Josephson array with an opposing second harmonic on the triangular tube: moment bootstrap

On the infinite triangular tube (three legs, joined by a triangle of rungs at every step), each site has a phase θ and an integer charge n = −i∂/∂θ. A site has 2 leg bonds and 2 rung bonds. With θ_ij = θ_i − θ_j,
H = ½ Σ n_i² − ½ Σ_leg cos θ_ij + ¼ Σ_leg cos 2θ_ij − ½ Σ_rung cos θ_ij + ¼ Σ_rung cos 2θ_ij.
Bound the ground-state energy per site, e.

Bounds and proved ranges are rounded outwards (lower ends down, upper ends up). Gaps come from the rounded bounds.

A first lower bound is an uncertainty relation. Let C + iS = ½ Σ_leg exp i(θ − θ_j) + ½ Σ_rung exp i(θ − θ_j) around a site, so that C² + S² ≤ 4. For A = n − i(0.4)S, A†A ≥ 0 reads n² ≥ 0.4C − 0.16S². Bounding each cos 2θ_ij by ±1, a site's energy is at least ½n² − ½C − 1/2 ≥ 0.08C² − 0.3C − 0.82, so e ≥ −1.10125.

Trial states give the upper bounds −0.2963 from a mean-field product with |⟨exp iθ⟩| = 0.74; −0.3056 from a product of clusters of 3 sites; −0.3109, −0.3149, −0.3188 and −0.3197 from matrix-product states of bond dimension 2, 4, 8 and 12.

The bootstrap works with the moments of a large periodic lattice's ground state, which stays a ground state when averaged over the space group, complex conjugation, the global phase and (θ, n) → (−θ, −n). Let 1 be a neighbour of site 0 across a leg bond and 2 be a neighbour across a rung bond, with a prime for another such neighbour, and average over the choices. Products are Weyl-ordered. Then
e = ½⟨n²⟩ − ½⟨cos(θ₀ − θ₁)⟩ − ½⟨cos(θ₀ − θ₂)⟩ + ¼⟨cos(2θ₀ − 2θ₁)⟩ + ¼⟨cos(2θ₀ − 2θ₂)⟩.
Minimizing this under constraints that the ground state obeys gives a lower bound. For any operators O, the matrix ⟨O†O′⟩ is positive (positivity), and ⟨[H, O]⟩ = 0 (stationarity). As no O can lower the energy, the matrix G(O, O′) = ½⟨O†[H, O′] + O′†[H, O]⟩ is positive too (stability). For example,
⟨[H, n₀ exp i(θ₀ − θ₁)]⟩ = −1/4 + ¼⟨cos(θ₀ − θ₁)⟩ − ¼⟨cos(θ₁ − θ₁′)⟩ − ½⟨cos(θ₁ − θ₂)⟩ − ⟨n₀n₁ cos(θ₀ − θ₁)⟩ + ⟨n₀² cos(θ₀ − θ₁)⟩ + ¼⟨cos(2θ₀ − 2θ₁)⟩ − ¼⟨cos(3θ₀ − 3θ₁)⟩ + ¼⟨cos(θ₀ + θ₁ − 2θ₁′)⟩ + ½⟨cos(θ₀ + θ₁ − 2θ₂)⟩ + ¼⟨cos(2θ₀ − θ₁ − θ₁′)⟩ + ½⟨cos(2θ₀ − θ₁ − θ₂)⟩ − ¼⟨cos(3θ₀ − θ₁ − 2θ₁′)⟩ − ½⟨cos(3θ₀ − θ₁ − 2θ₂)⟩ = 0
⟨[H, n₀ exp i(θ₀ − θ₂)]⟩ = −1/4 + ¼⟨cos(θ₀ − θ₂)⟩ − ½⟨cos(θ₁ − θ₂)⟩ − ¼⟨cos(θ₂ − θ₂′)⟩ − ⟨n₀n₂ cos(θ₀ − θ₂)⟩ + ⟨n₀² cos(θ₀ − θ₂)⟩ + ¼⟨cos(2θ₀ − 2θ₂)⟩ − ¼⟨cos(3θ₀ − 3θ₂)⟩ + ½⟨cos(θ₀ − 2θ₁ + θ₂)⟩ + ¼⟨cos(θ₀ + θ₂ − 2θ₂′)⟩ + ½⟨cos(2θ₀ − θ₁ − θ₂)⟩ + ¼⟨cos(2θ₀ − θ₂ − θ₂′)⟩ − ½⟨cos(3θ₀ − 2θ₁ − θ₂)⟩ − ¼⟨cos(3θ₀ − θ₂ − 2θ₂′)⟩ = 0
G(n, n) = ½⟨cos(θ₀ − θ₁)⟩ + ½⟨cos(θ₀ − θ₂)⟩ − ⟨cos(2θ₀ − 2θ₁)⟩ − ⟨cos(2θ₀ − 2θ₂)⟩
G(exp(iθ), exp(iθ)) = 1/2
G(n exp(iθ), n exp(iθ)) = 1/8 + (3/2)⟨n²⟩ + ½⟨cos(θ₀ − θ₁)⟩ + ½⟨cos(θ₀ − θ₂)⟩ − ⟨cos(2θ₀ − 2θ₁)⟩ − ⟨cos(2θ₀ − 2θ₂)⟩
G(exp(iθ), n exp(iθ)) = 1/4 + ⟨n²⟩

The first rung is positivity for the operators 1, n₀, and n_j and exp ±iθ_0j for the 4 neighbours j of site 0. Later rungs add stationarity and stability, which grow with the moments in use, and these groups of operators (not counting any that the first rung has):
phases (58 operators): exp iθ, exp 2iθ within five steps
far (58 operators): n and exp iθ_ij on bonds with an end within two steps
two-step (24 operators): exp iθ_ik for two-step paths ijk that contain site 0
doubles (44 operators): exp 2iθ_ij on bonds at site 0, and exp ±i(θ_ji + θ_jk) for paths ijk that contain site 0
kicks (26 operators): exp iθ_i times 1, n_i, n_j or exp iθ_ij on the same bonds
currents (16 operators): n_i exp ±iθ_ij there
Each dual certificate is checked in interval arithmetic. Its residual is controlled by a priori bounds from ⟨n²⟩ ≤ 3.1, which holds because e is at most the energy of n = 0.

Each row keeps the earlier constraints. Where there was a choice, the first column shows the gap that each candidate would leave, and the best was taken. Gaps to −0.3197 are relative to the best trial state's gain over the state n = 0, which is 0.3197.
gap if added | added | moments | largest matrix | e ≥ | gap | seconds (other candidates excluded)
– | first rung | 14 | 14 | −0.6989 | 119% | 0.009
phases 113%, far 117%, two-step 115%, doubles 24%, kicks 23%, currents 26%, stationarity 119%, stability 119% | kicks | 44 | 26 | −0.3922 | 23% | 0.02
phases 18%, far 21%, two-step 21%, doubles 23%, currents 22%, stationarity 20%, stability 22% | phases | 104 | 50 | −0.3783 | 18% | 0.05
far 18%, two-step 18%, doubles 18%, currents 18%, stationarity 16%, stability 18% | stationarity | 104 | 50 | −0.3723 | 16% | 0.07
far 16%, two-step 16%, doubles 16%, currents 16%, stability 16% | stability | 600 | 50 | −0.3717 | 16% | 0.5
far 16%, two-step 16%, doubles 14%, currents 15% | doubles | 692 | 58 | −0.3633 | 14% | 0.8
far 13%, two-step 13%, currents 9.5% | currents | 890 | 74 | −0.3500 | 9.5% | 1
far 8.4%, two-step 8.7% | far | 1212 | 132 | −0.3464 | 8.4% | 2
– | two-step | 1342 | 154 | −0.3449 | 7.9% | 4
The last rung has 93 stationarity equations. Its gap is 14% without doubles, 12% without currents, 10% without stability, 8.7% without stationarity, 8.7% without far, 8.4% without two-step and still 7.9% without phases or without kicks.

Some optimal moments of the first and last rungs follow. They are uncertified, and quantities at an optimum use their unrounded values. Extremizing a moment on the last rung, with the energy held below the best trial state's, proves a range for it. A dash marks a first-rung moment that isn't in e, or a range that wasn't calculated.
moment | first rung | last rung | proved range
⟨n²⟩ | 0.08 | 0.38 | 0.29 to 0.48
⟨cos(θ₀ − θ₁)⟩ | 0.40 | 0.56 | 0.45 to 0.61
⟨cos(θ₀ − θ₂)⟩ | 0.38 | 0.58 | 0.47 to 0.62
⟨n₀n₁⟩ | – | −0.071 | –
⟨cos(2θ₀ − 2θ₁)⟩ | −0.681 | 0.064 | –
At the last optimum, G(exp(iθ), n exp(iθ))² ≤ G(exp(iθ), exp(iθ)) G(n exp(iθ), n exp(iθ)) reads 0.626² ≤ 0.500 × 1.11. In all, −0.3449 ≤ e ≤ −0.3197. Fitted to the last rung's moments, the operator A ≈ n₀ − 0.36i Σ_leg sin θ_0j − 0.36i Σ_rung sin θ_0j + 0.15i Σ_leg sin 2θ_0j + 0.15i Σ_rung sin 2θ_0j has ⟨A†A⟩ = 0.012 before rounding, against 0.38 for its first term alone, so its square is a nearly tight constraint.

With kicks, phases, stationarity, stability and doubles added, at other Josephson couplings:
factor | e ≥ | trial state's e | ⟨n²⟩
1/4 | −0.0270 | −0.0171 | 0.02 to 0.18
1/2 | −0.116 | −0.082 | 0.09 to 0.38
2 | −0.922 | −0.868 | 0.41 to 0.72
4 | −2.102 | −2.033 | 0.54 to 1.01